The first gap of a non-separable two-dimensional optical lattice, without searching the zone

An atom in the infinite continuum has H = −(∂x² + 0.75∂y²) + V, of period 2π in each coordinate, with

V = −0.6 C₁ − 0.5 C₂ + 0.2 C₃ + 0.2 C₄
C₁ = cos x
C₂ = cos y
C₃ = cos 2x
C₄ = cos x cos 2y

All quantities are dimensionless, and Eₙ(k) is the nth Bloch level. Bound Δ = min E₂(k) − max E₁(k).

Bounds are rounded outwards (lower ones down, upper ones up). Percentages and bounds on Δ come from the printed numbers.

First compare with separable potentials. For factors in [−1, 1], a product falls short of 1 by at most the sum of their shortfalls, and is at most the mean of their squares. Both bounds are exact at the origin:

−1 + cos x + cos 2y ≤ C₄ ≤ 1/2 + (1/4) cos 2x + (1/4) cos 4y
V ≥ V₋ = −0.2 − 0.4 cos x + 0.2 cos 2x − 0.5 cos y + 0.2 cos 2y
V ≤ V₊ = 0.1 − 0.6 cos x + 0.25 cos 2x − 0.5 cos y + 0.05 cos 4y

Their bands are sums of one-dimensional bands, whose edges are periodic or antiperiodic levels. Leaving out the constants:

axis | V₋: band 1 starts above | V₋: band 2 starts above | V₊: band 1 ends below
x | −0.071 | 0.400 | −0.064
y | −0.129 | 0.345 | −0.097

So E₁ ≤ 0.1 − 0.064 − 0.097 = −0.061 and, exciting along x, E₂ ≥ −0.2 + 0.4 − 0.129 = 0.071. That proves Δ ≥ 0.132.

Next put walls at x, y = ±π. Every Bloch state is allowed by free (Neumann) walls, and every state within hard (Dirichlet) walls obeys any Bloch condition. So at all k, E₂ is at least the second free level N₂, and E₁ at most the first hard level D₁. The box's states separate by parity. Term by term V ≥ −(0.6×1 + 0.5×1 + 0.2×1 + 0.2×1) = −1.5, and subdividing the cell proves V ≥ v = −0.801.

The factor cosⁿ(x/2) vanishes on the walls, and has ⟨−∂x²⟩ = n²/(8n − 4) and ⟨cos hx⟩ = n!²/[(n − h)!(n + h)!]. The product with n = 1 and 2 has kinetic energy 1/4 + 1/4, and ⟨C₁⟩ = 1/2, ⟨C₂⟩ = 2/3, ⟨C₃⟩ = 0 and ⟨C₄⟩ = 1/12. So D₁ ≤ −0.116, which with the bound from V₋ gives Δ ≥ 0.187.

N₂ is the least of the second all-even free level and the other parities' lowest ones. To see how one is bounded, take the lowest that is odd only in y.

function | kinetic energy t | mean square
f₁ = sin(y/2) | 0.1875 | 1/2
f₂ = cos x sin(y/2) | 1.1875 | 1/4
f₃ = sin(3y/2) | 1.6875 | 1/2
f₄ = cos x sin(3y/2) | 2.6875 | 1/4
f₅ = cos 2x sin(y/2) | 4.1875 | 1/4
f₆ = sin(5y/2) | 4.6875 | 1/2
f₇ = cos 2x sin(3y/2) | 5.6875 | 1/4
f₈ = cos x sin(5y/2) | 5.6875 | 1/4
f₉ = cos 2x sin(5y/2) | 8.6875 | 1/4
f₁₀ = cos 3x sin(y/2) | 9.1875 | 1/4

C₁f₁ = f₂
C₂f₁ = −(1/2) f₁ + (1/2) f₃
C₃f₁ = f₅
C₄f₁ = −(1/2) f₄ + (1/2) f₈
Vf₁ = 0.25 f₁ − 0.6 f₂ − 0.25 f₃ − 0.1 f₄ + 0.2 f₅ + 0.1 f₈
C₁f₂ = (1/2) f₁ + (1/2) f₅
C₂f₂ = −(1/2) f₂ + (1/2) f₄
C₃f₂ = (1/2) f₂ + (1/2) f₁₀
C₄f₂ = −(1/4) f₃ + (1/4) f₆ − (1/4) f₇ + (1/4) f₉
Vf₂ = −0.3 f₁ + 0.35 f₂ − 0.05 f₃ − 0.25 f₄ − 0.3 f₅ + 0.05 f₆ − 0.05 f₇ + 0.05 f₉ + 0.1 f₁₀

Orthogonal to f₁ and f₂, H ≥ t + v ≥ 1.6875 − 0.801 = 0.8865. So E = 0.18 is a lower bound if the Schur complement of H − E on f₁ and f₂ is nonnegative. Each other function lowers that by at most the product of its couplings over t + v − E, which leaves 1/2 × [[a, b], [b, c]], with
a = 0.2575 − 0.0625/0.7065 − 0.005/1.7065 − 0.02/3.2065 − 0.005/4.7065 ≥ 0.158
c = 0.67875 − 0.0025/0.7065 − 0.03125/1.7065 − 0.045/3.2065 − 0.0025/3.7065 − 0.00125/4.7065 − 0.00125/7.7065 − 0.005/8.2065 ≥ 0.641
|b| = |−0.3 − 0.0125/0.7065 − 0.0125/1.7065 + 0.03/3.2065| ≤ 0.316
As a > 0 and ac ≥ b², this level is at least 0.18. That is above the 0.071 from V₋.

In large bases of sines and cosines, Ritz's method and a Schur complement, with V ≥ −0.801 on the omitted functions, give:

walls | first function | its energy | lowest level | second level
free | 1 | 0 | [−0.282, −0.281] | [0.746, 0.747]
free | sin(y/2) | 0.4375 | [0.22535, 0.22536] | –
free | sin(x/2) | 0.55 | [0.309, 0.310] | –
free | sin(x/2) sin(y/2) | 0.9875 | [0.856, 0.857] | –
hard | cos(x/2) cos(y/2) | −0.1125 | [−0.15251, −0.15250] | –

So N₂ ≥ 0.22535, from the sin(y/2) level, D₁ ≤ −0.15250, and Δ ≥ 0.37785. Conversely, E₂ ≤ 0.22536 at k = (0, 1/2) and E₁ ≥ −0.15251 at (1/2, 1/2), so Δ ≤ 0.37787. Reflected in the walls, a box's states are Bloch states, and here the walls lose nothing within the precision. Smaller bases, with at least one function for each level, fall short of that upper bound on Δ as follows.

kinetic energy up to | free functions | N₂ ≥ | D₁ ≤ | Δ ≥ | relative shortfall | time
1 | 7 | −0.06 | −0.11 | 0.05 | 87% | 9 ms
2.5 | 13 | 0.213 | −0.151 | 0.364 | 3.7% | 17 ms
5 | 24 | 0.2252 | −0.1511 | 0.3763 | 0.42% | 30 ms
10 | 44 | 0.22535 | −0.15248 | 0.37783 | 0.011% | 23 ms

Moving one pair of walls to 0 and 2π gives N₂ ≥ −0.202 and D₁ ≤ 0.353 for x; N₂ ≥ −0.234 and D₁ ≤ 0.297 for y. Each of these fails to separate the bands.